Choosing moments to bound the energy of a C₁₂H₁₀ non-Kekulé diradical with two squares in the Hubbard model

The molecule is C₁₂H₁₀, with the SMILES [CH2]C(=C)C(=C)C1=CC2=C([CH2])C=C12. Its 12 carbons, numbered in that order, have one π orbital each, and the 13 bonds are 1–2–3, 4–5, 6–7–8–9–10, 11–12, 2–4, 4–6, 6–12, 8–12 and 9–11. The Hamiltonian is H = −t Σ hᵢⱼ + U Σ nᵢ↑nᵢ↓, where hᵢⱼ = Σσ (c†ᵢσ cⱼσ + h.c.) hops along a bond. Here t = 1 and U = 2, so energies are in units of t.

E₀ is the lowest energy of this finite lattice model with 12 π electrons. Which of eight families of constraints raise a lower bound on it most cheaply?

Bounds are rounded outwards (lower ones down, upper ones up). Unless stated otherwise, gaps and percentages come from the printed numbers.

The Hückel levels are ±2.560, ±1.959, ±1.302, ±0.776, ±0.558 and 0 (twice), so 12 free electrons leave an open shell, with two in the two orbitals at 0, at a total of −14.31. With the interaction, the best determinant found, which breaks spin symmetry with |n↑ − n↓| up to 0.70, gives E₀ ≤ −9.0022, and a Lanczos vector of spin 0 over 853,776 determinants gives E₀ ≤ −9.6665. Their difference, 0.6643, serves as the correlation energy.

A ground state makes the matrix ⟨A†B⟩ positive semidefinite for A, B in any list of operators, and has ⟨A†(Σnᵢ − 12)⟩ = 0, so the least ⟨H⟩ under these conditions is a lower bound. The first list has 1, cᵢσ, nᵢ, nᵢ↑nᵢ↓, cᵢ↑cᵢ↓, the spins Sᵢ and their adjoints. Averaging over spin rotations, particle–hole conjugation and the symmetry (1↔3) leaves 265 unknown moments, and the bound is −14.3106, which up to rounding is no better than dropping the interaction. No state has the optimal moments found. They make atom 2 empty, single and double with probabilities p₀ = 0.000, p₁ = 1.000 and p₂ = 0.000, for which Cauchy–Schwarz limits √(⟨h₁₂⟩² + ⟨h₂₃⟩² + ⟨h₂₄⟩²) to √(8p₁)(√p₀ + √p₂) = 0.00, yet they have √(1.323² + 1.323² + 0.697²) = 2.00.

At atom 2 the equations of motion are
  [c₂↑, H] = −c₁↑ − c₃↑ − c₄↑ + 2n₂↓c₂↑,
  [n₂↓c₂↑, H] = 2n₂↓c₂↑ − (n₂↓c₁↑ − S⁻₂c₁↓ + c†₁↓c₂↑c₂↓) − (n₂↓c₃↑ − S⁻₂c₃↓ + c†₃↓c₂↑c₂↓) − (n₂↓c₄↑ − S⁻₂c₄↓ + c†₄↓c₂↑c₂↓).
They suggest some of these eight candidates, each taken together with adjoints, spin-rotated images and i ↔ j:
- Hubbard operators: nᵢ↓cᵢ↑ on the 12 atoms
- bond hops: c†ᵢσ cⱼσ′ on the 13 bonds
- spin-dressed electrons: Sᶻᵢcⱼ↑ + S⁻ᵢcⱼ↓ on the 13 bonds
- pair-dressed holes: c†ⱼ↓cᵢ↑cᵢ↓ on the 13 bonds
- spin twists: Sᵢ×Sⱼ on the 13 bonds
- spin-dressed Hubbard operators: Sᶻᵢ(nⱼ↓ − ½)cⱼ↑ + S⁻ᵢ(nⱼ↑ − ½)cⱼ↓ on the 13 bonds
- distant spin dressings: Sᶻᵢcₖ↑ + S⁻ᵢcₖ↓ on the 16 pairs i, k two bonds apart
- three-site density matrices: ρ ⪰ 0 on the 20 connected triples

Each round tries every candidate left. The table gives the share of the remaining gap that it closes, and in brackets the moments that it adds. Of those that close at least 2% and a third of the round's largest share, the best per added moment is kept. A row ends when its family is kept. We stop after six rounds. Figures for sets whose bounds aren't printed use unrounded values.

candidate | round 1 | round 2 | round 3 | round 4 | round 5 | round 6
Hubbard operators | 84% (81)
bond hops | 65% (354) | 4% (354) | 9% (335) | 0.4% (298) | 0.1% (298) | 1% (260)
spin-dressed electrons | 0% (236) | 58% (333)
pair-dressed holes | 46% (206) | 7% (315) | 4% (544) | 4% (761) | 3% (953) | 11% (841)
spin twists | 0% (67) | 0% (67) | 5% (67) | 0.1% (67) | 0.2% (48) | 0.2% (48)
spin-dressed Hubbard operators | 0% (273) | 16% (333) | 14% (507) | 21% (761)
distant spin dressings | 0% (317) | 47% (446) | 47% (723)
three-site density matrices | 59% (675) | 17% (634) | 30% (541) | 4% (504) | 10% (392)

round | added | moments | largest block | seconds for the kept set | E₀ ≥ | gap/correlation energy
1 | Hubbard operators | 346 | 22 | 0.2 | −10.3950 | 110%
2 | spin-dressed electrons | 679 | 46 | 0.5 | −9.9730 | 46%
3 | distant spin dressings | 1402 | 75 | 2.6 | −9.8303 | 25%
4 | spin-dressed Hubbard operators | 2163 | 99 | 6.5 | −9.7955 | 19%
5 | three-site density matrices | 2555 | 99 | 15 | −9.7827 | 17%
6 | pair-dressed holes | 3396 | 123 | 23 | −9.7704 | 16%

The spin-dressed electrons work together with the Hubbard operators: they raise the bound by under 0.001 in round 1, but by 0.4220 in round 2. Once the Hubbard operators are in, the gain from bond hops falls from 3.010 to 0.027. Leaving one family out of the final set multiplies its gap by 3.8 (Hubbard operators), 1.84 (spin-dressed electrons), 1.53 (distant spin dressings), 1.27 (spin-dressed Hubbard operators), 1.21 (three-site density matrices) and 1.12 (pair-dressed holes).

Here are some uncertified moments of the optima found, beside the symmetry-averaged trial state's. Spin correlations are left out where the energy needn't fix them yet.

moment | round 1 | round 2 | round 6 | trial state
⟨n₁↑n₁↓⟩ | 0.076 | 0.095 | 0.104 | 0.104
⟨n₂↑n₂↓⟩ | 0.173 | 0.177 | 0.184 | 0.184
⟨n₄↑n₄↓⟩ | 0.163 | 0.175 | 0.182 | 0.184
⟨n₅↑n₅↓⟩ | 0.098 | 0.115 | 0.120 | 0.126
⟨n₆↑n₆↓⟩ | 0.136 | 0.159 | 0.166 | 0.173
⟨h₁₂⟩ | 1.232 | 1.203 | 1.207 | 1.208
⟨h₂₄⟩ | 0.732 | 0.754 | 0.727 | 0.716
⟨h₄₅⟩ | 1.385 | 1.366 | 1.376 | 1.388
⟨h₄₆⟩ | 0.929 | 0.939 | 0.942 | 0.927
⟨h₆₇⟩ | 0.962 | 0.948 | 0.934 | 0.938
⟨S₁·S₂⟩ | – | −0.291 | −0.265 | −0.266
⟨S₂·S₄⟩ | – | −0.111 | −0.084 | −0.081
⟨S₄·S₅⟩ | – | −0.340 | −0.332 | −0.331
⟨S₄·S₆⟩ | – | −0.185 | −0.151 | −0.142

The mean occupations per one-electron orbital, each rounded on its own, are:

level | round 1 | round 2 | round 6 | trial state
−2.560 | 1.982 | 1.967 | 1.968 | 1.966
−1.959 | 1.969 | 1.952 | 1.956 | 1.954
−1.302 | 1.934 | 1.932 | 1.928 | 1.923
−0.776 | 1.841 | 1.874 | 1.858 | 1.858
−0.558 | 1.745 | 1.813 | 1.836 | 1.851
0.000 | 1.000 | 1.000 | 1.000 | 1.000
0.558 | 0.255 | 0.187 | 0.164 | 0.149
0.776 | 0.159 | 0.126 | 0.142 | 0.142
1.302 | 0.066 | 0.068 | 0.072 | 0.077
1.959 | 0.031 | 0.048 | 0.044 | 0.046
2.560 | 0.019 | 0.033 | 0.032 | 0.034

With the multipliers checked in interval arithmetic, the families kept give −9.7704 ≤ E₀ ≤ −9.6665. For other values of U, here is the bracket with the first list and Hubbard operators, and the share of it that one more family closes.

U | 1 | 4 | 8 | 16
E₀ ≤ | −11.747 | −6.759 | −3.966 | −2.101
E₀ ≥ | −12.100 | −8.002 | −5.313 | −3.046
bond hops | 1% | 5% | 4% | 3%
spin-dressed electrons | 58% | 57% | 58% | 60%
pair-dressed holes | 9% | 6% | 4% | 2%
spin twists | 0% | 0% | 0% | 0%
spin-dressed Hubbard operators | 12% | 23% | 43% | 60%
distant spin dressings | 54% | 37% | 27% | 15%
three-site density matrices | 23% | 17% | 22% | 26%